Order of two Bloch levels at Γ in a base-centred orthorhombic lattice with space group Cmcm

A particle in the infinite continuum has H = −∇² + V, with

V = 3 C₁ + 4 C₂
C₁ = cos x cos y
C₂ = sin 2y sin z

The coordinates are the phases bᵢ·r of the conventional cell's reciprocal basis, so ∇² = ∂x² + 1.5∂y² + 0.5∂z², with energies in units of ħ²b₁²/2m. Reciprocal vectors G = (h, j, l) have integer entries with h + j even, and |G|² = h² + 1.5j² + 0.5l².

At Bloch vector k = (0, 0, 0), sector A is even under (x, y, z) → (−x, y, z), and odd under (x, −y, −z) and (x, −y, z + π). Sector B is odd under (−x, y, −z + π), (x, −y, z + π) and (x, y, −z + π). Bound their lowest levels, E_A and E_B, and Δ = E_B − E_A.

Bounds are rounded outwards (lower ones down, upper ones up). Percentages, and bounds on Δ for this V, come from the printed numbers.

Term by term V ≥ −(3×1 + 4×1) = −7, and subdividing the cell proves V ≥ v = −6.25.

Sector A has symmetrized waves of kinetic energy 0.5, 2.5, 3, …, of which eleven are needed.

function | kinetic energy t | mean square
f₁ = sin z | 0.5 | 1/2
f₂ = cos x sin y | 2.5 | 1/4
f₃ = cos x cos y sin z | 3 | 1/8
f₄ = cos 2x sin z | 4.5 | 1/4
f₅ = cos x sin y cos 2z | 4.5 | 1/8
f₆ = sin 2y | 6 | 1/2
f₇ = cos 2y sin z | 6.5 | 1/4
f₈ = sin 2y cos 2z | 8 | 1/4
f₉ = cos 2x cos 2y sin z | 10.5 | 1/8
f₁₀ = cos x sin 3y | 14.5 | 1/4
f₁₁ = cos x sin 3y cos 2z | 16.5 | 1/8

C₁f₁ = f₃
C₂f₁ = (1/2) f₆ − (1/2) f₈
Vf₁ = 3 f₃ + 2 f₆ − 2 f₈
C₁f₃ = (1/4) f₁ + (1/4) f₄ + (1/4) f₇ + (1/4) f₉
C₂f₃ = (1/4) f₂ − (1/4) f₅ + (1/4) f₁₀ − (1/4) f₁₁
Vf₃ = 0.75 f₁ + f₂ + 0.75 f₄ − f₅ + 0.75 f₇ + 0.75 f₉ + f₁₀ − f₁₁

So f₁ has energy θ = 0.5, and squared couplings (after normalization) w₃ = 3²/4 = 2.25, w₆ = 2² = 4 and w₈ = 2²/2 = 2. Orthogonal to f₁ and f₃, H ≥ t + v ≥ 2.5 − 6.25 = −3.75. So E = −4.15 is a lower bound if the Schur complement of H − E on f₁ and f₃ is nonnegative. Each other function lowers that by at most the product of its couplings over t + v − E, which leaves 1/2 × [[a, b], [b, c]], with
a = 4.65 − 4/3.9 − 2/5.9 ≥ 3.285
c = 1.7875 − 0.5/0.4 − 0.53125/2.4 − 0.28125/4.4 − 0.140625/8.4 − 0.5/12.4 − 0.25/14.4 ≥ 0.177
b = 0.75
As a > 0 and ac ≥ b², E_A ≥ −4.15. From above, f₁ + u f₃ has energy (0.5 + 1.5 u + 0.75 u²)/(1 + 0.25 u²), and u = −0.94 gives E_A ≤ −0.20.

Sector B starts at t = 0.5, 3, 4.5, …, of which eight are needed.

function | t | mean square
g₁ = cos z | 0.5 | 1/2
g₂ = cos x cos y cos z | 3 | 1/8
g₃ = cos 2x cos z | 4.5 | 1/4
g₄ = cos x sin y sin 2z | 4.5 | 1/8
g₅ = cos 2y cos z | 6.5 | 1/4
g₆ = sin 2y sin 2z | 8 | 1/4
g₇ = cos 2x cos 2y cos z | 10.5 | 1/8
g₈ = cos x sin 3y sin 2z | 16.5 | 1/8

C₁g₁ = g₂
C₂g₁ = (1/2) g₆
Vg₁ = 3 g₂ + 2 g₆
C₁g₂ = (1/4) g₁ + (1/4) g₃ + (1/4) g₅ + (1/4) g₇
C₂g₂ = (1/4) g₄ + (1/4) g₈
Vg₂ = 0.75 g₁ + 0.75 g₃ + g₄ + 0.75 g₅ + 0.75 g₇ + g₈

Here θ = 0.5, and w₂ = 3²/4 = 2.25 and w₆ = 2²/2 = 2. Keeping g₁ and g₂, with E = −2.32 below 4.5 − 6.25:
a = 2.82 − 2/4.07 ≥ 2.328
c = 1.33 − 0.53125/0.57 − 0.28125/2.57 − 0.140625/6.57 − 0.25/12.57 ≥ 0.247
b = 0.75
As a > 0 and ac ≥ b², E_B ≥ −2.32. From above, g₁ + u g₂ has energy (0.5 + 1.5 u + 0.75 u²)/(1 + 0.25 u²), and u = −0.94 gives E_B ≤ −0.20.

So far −2.12 ≤ Δ ≤ 3.95, which leaves the order open. Now let P project on a sector's n functions of least kinetic energy, listed above or not. Ritz's upper bound ignores the rest. Schur's lower bound keeps the couplings to them, but lowers V to −6.25 among them. Aronszajn's lowers W = V + 6.25 ≥ 0 to WP(PWP)⁻¹PW, and also bounds the second level, which Temple's inequality needs.

sector | n | Ritz (upper) | Schur | Aronszajn | Temple | (upper − best lower)/splitting | time
A | 1 | 0.50 | −3.99 | −3.76 | no bound | 595% | 4 ms
A | 3 | −0.34 | −2.81 | −2.25 | no bound | 267% | 5 ms
A | 7 | −0.98 | −1.82 | −1.60 | −4.08 | 87% | 5 ms
A | 16 | −1.21 | −1.39 | −1.36 | −1.92 | 21% | 6 ms
A | 36 | −1.305 | −1.325 | −1.324 | −1.452 | 2.7% | 7 ms
A | 80 | −1.31970 | −1.32049 | −1.32046 | −1.33001 | 0.11% | 14 ms
A | 180 | −1.32037100 | −1.32037198 | −1.32037196 | −1.32039723 | 0.00013% | 54 ms
B | 1 | 0.50 | −3.82 | −3.47 | no bound | 555% | 3 ms
B | 5 | −0.29 | −1.32 | −1.04 | −5.42 | 105% | 5 ms
B | 12 | −0.565 | −0.628 | −0.621 | −0.781 | 7.8% | 4 ms
B | 27 | −0.6000 | −0.6058 | −0.6055 | −0.6359 | 0.77% | 6 ms
B | 61 | −0.60429 | −0.60446 | −0.60445 | −0.60614 | 0.022% | 11 ms
B | 135 | −0.6044278 | −0.6044299 | −0.6044299 | −0.6044663 | 0.00029% | 32 ms

Hence 0.71594110 ≤ Δ ≤ 0.71594416, and A is lower. Among all the levels at this k (uncertified), E_A is band 2 and E_B is band 3.

First-order perturbation theory gives Δ = 0, missing the splitting. Second order gives 0.5 − 2.25/2.5 − 4/5.5 − 2/7.5 ≈ −1.394 for A, which is provably too low, by about 10% of |Δ|. For B it gives 0.5 − 2.25/2.5 − 2/7.5 ≈ −0.667, which is provably too low, by about 8.7% of |Δ|.

By Hellmann–Feynman, ⟨C⟩ is a level's slope in that term's amplitude. Every term has mean 0 in f₁ and g₁. The means in the converged states are uncertified, and the last column is proved.

term | mean in state A | in state B | Δ without the term
C₁ | −0.49 | −0.48 | [0.616, 0.617]
C₂ | −0.44 | −0.16 | [−0.000001, 0.000001]